Temple's inequality for a three-term power-law potential in three dimensions

A particle in three dimensions has H = −∇² + V with V = r² − 4/r + 6/r² (ħ²/2m = 1). E₀ is its lowest energy. Enclose E₀ from the mean and variance of H in simple states, with a proved bound on the next level.

Bounds are rounded outwards (lower ones down, upper ones up), and energy variances are rounded up. Gaps and percentages come from the rounded numbers as printed.

The ground state has no node, so work among radial states. Here ∇²ψ = ψ″ + 2ψ′/r, with weight r².

Let E₁ be the next level in this sector. The isotonic potential V₀ = r² + 15/(4r²) has levels eₙ = 4n + 6. Since
  r²(V − V₀ + 16/9) = 16r²/9 − 4r + 9/4 = (16/9)(r − 9/8)² ≥ 0
min–max gives E₁ ≥ 10 − 16/9 = 74/9.

If E₁ ≥ ρ, then (H − E₀)(H − ρ) ≥ 0, so a state of mean energy η < ρ and variance σ² gives Temple's bounds η − σ²/(ρ − η) ≤ E₀ ≤ η. Take ρ = 74/9.

For ψ = φ = r^(7/2) e^(−3r), (H + 9)ψ = (r² + 23/r − 39/(4r²))φ. Averaging over the normalized φ², ⟨rⁿ⁺¹⟩/⟨rⁿ⟩ = (n + 10)/6, so ⟨1/r⁴⟩ = 3/7, ⟨1/r³⟩ = 3/7, ⟨1/r²⟩ = 1/2, ⟨1/r⟩ = 2/3, ⟨r⟩ = 5/3, ⟨r²⟩ = 55/18 and ⟨r⁴⟩ = 715/54. Then
  (ψ, (H + 9)ψ) = ⟨r² + 23/r − 39/(4r²)⟩ = 55/18 + 46/3 − 39/8 = 973/72
  ‖(H + 9)ψ‖² = ⟨r⁴ + 46r − 39/2 + 529/r² − 897/(2r³) + 1521/(16r⁴)⟩ = 715/54 + 230/3 − 39/2 + 529/2 − 2691/14 + 4563/112 = 554705/3024
so η = −9 + 973/72 = 325/72 and σ² = 554705/3024 − (973/72)² < 0.81. Thus E₀ ≥ 325/72 − 0.81/(74/9 − 325/72) > 4.295.

So 4.295 ≤ E₀ ≤ 4.514, a gap of 9.5% of the zero-point energy (2.31). Numerically (uncertified) E₀ ≈ 4.4588. On the same scale the lower bound misses it by 7.1%, and the upper by 2.4%. With the numerical E₁ ≈ 8.679 for ρ, this state would give about 4.3194 (uncertified).